Two electrons in a prolate quantum dot

Two electrons in a trap with frequencies 1.5, 1.5 and 1 have the relative Hamiltonian H = p² + ¼[2.25(x² + y²) + z²] + λ/r on ℝ³, in oscillator units, with λ = 9. E₁ ≤ E₂ ≤ … are its triplet levels that are even in z, with angular momentum 1 about that axis.

Bounds, including ρ, are rounded outwards (lower ones down, upper ones up). Gaps come from the printed numbers.

At λ = 0, the levels (i + ½) + 1.5(j + 1), with i even and j = 1, 3, …, begin with 3.5 at (0, 1), 5.5 at (2, 1), 6.5 at (0, 3), 7.5 at (4, 1), 8.5 at (2, 3), 9.5 at (0, 5), 9.5 at (6, 1), 10.5 at (4, 3) and 11.5 at (2, 5). The tangent 9/r ≥ 13.5/2.69 − 4.5r²/2.69³ takes 0.92473 off each squared trap frequency, leaving modes 0.27435 and 1.15120. So E₁ ≥ 7.458 from 5.01859 + 0.5 × 0.27435 + 2 × 1.15120 and E₂ ≥ 8.006 from 5.01859 + 2.5 × 0.27435 + 2 × 1.15120.

Trial functions are rᵏ Y(l, m = 1) exp(−0.3r²), with θ the angle from the z axis and |l| ≤ k ≤ D. H sends rᵏ to [l(l + 1) − k(k + 1)]rᵏ⁻² + λrᵏ⁻¹ + (1.2k + 1.8)rᵏ + (0.2025 − 0.3125 cos²θ)rᵏ⁺², and between l = 1, 3 and 5, cos²θ has diagonal 1/5, 7/15, 19/39 and couplings √(8/175) and √(40/693).

Levels rise with λ, and if Eₙ₊₁ ≥ ρ, a state with mean η < ρ and variance σ² proves Eₙ ≥ η − σ²/(ρ − η). So start from E₉ ≥ 11.5, and raise λ while the Ritz value of E₈ (D = 28) stays under that.
λ | Ritz values just below η | η − σ²/(ρ − η) | from here on
2.75 | 8.49, 9.52, 10.38, 10.78 | 11.3891 − (4.0×10⁻¹⁴)/(11.5 − 11.3891) | E₈ ≥ 11.389
4 | 8.49, 8.93, 9.96, 10.77 | 11.3284 − (4.4×10⁻¹⁵)/(11.389 − 11.3284) | E₇ ≥ 11.328
5.5 | 7.71, 9.15, 9.46, 10.49 | 11.2384 − (6.4×10⁻¹⁴)/(11.328 − 11.2384) | E₆ ≥ 11.238
7.5 | 7.37, 8.47, 9.92, 10.20 | 11.1837 − (2.6×10⁻¹⁶)/(11.238 − 11.1837) | E₅ ≥ 11.183
9 | 8.00, 9.02, 10.43 | 10.7689 − (8.0×10⁻¹⁶)/(11.183 − 10.7689) | E₄ ≥ 10.768

At λ = 9, take ρ = 10.768. On the lowest three Ritz vectors, each negative eigenvalue μ of H − ρ against (H − ρ)² gives one of Lehmann's lower bounds ρ + 1/μ, from E₃ down. E₁'s gap is relative to its Coulomb shift 4.50.
D | functions | E₃ | E₂ | E₁ | σ² for E₁ | gap | time
4 | 6 | [8.97, 10.80] | [7.99, 9.31] | ≤ 8.040 | 0.087 | – | 9 ms
6 | 12 | [9.53, 10.56] | [8.91, 9.06] | [8.0009, 8.0074] | 0.013 | 0.14% | 7 ms
8 | 20 | [10.16, 10.46] | [9.0148, 9.0248] | [8.00443, 8.00480] | 0.00088 | 0.0082% | 10 ms
12 | 42 | [10.4314, 10.4343] | [9.022313, 9.022339] | [8.00466739, 8.00466792] | 1.4×10⁻⁶ | 1.2×10⁻⁵% | 30 ms
16 | 72 | [10.4341848, 10.4341908] | [9.022334490, 9.022334518] | [8.004667791, 8.004667792] | 1.1×10⁻⁹ | 2.2×10⁻⁸% | 40 ms
E₁'s trial state has weights 0.7977, 0.1881, 0.0136, 0.0006 in l = 1, 3, 5, 7, and under 0.0001 in each other l.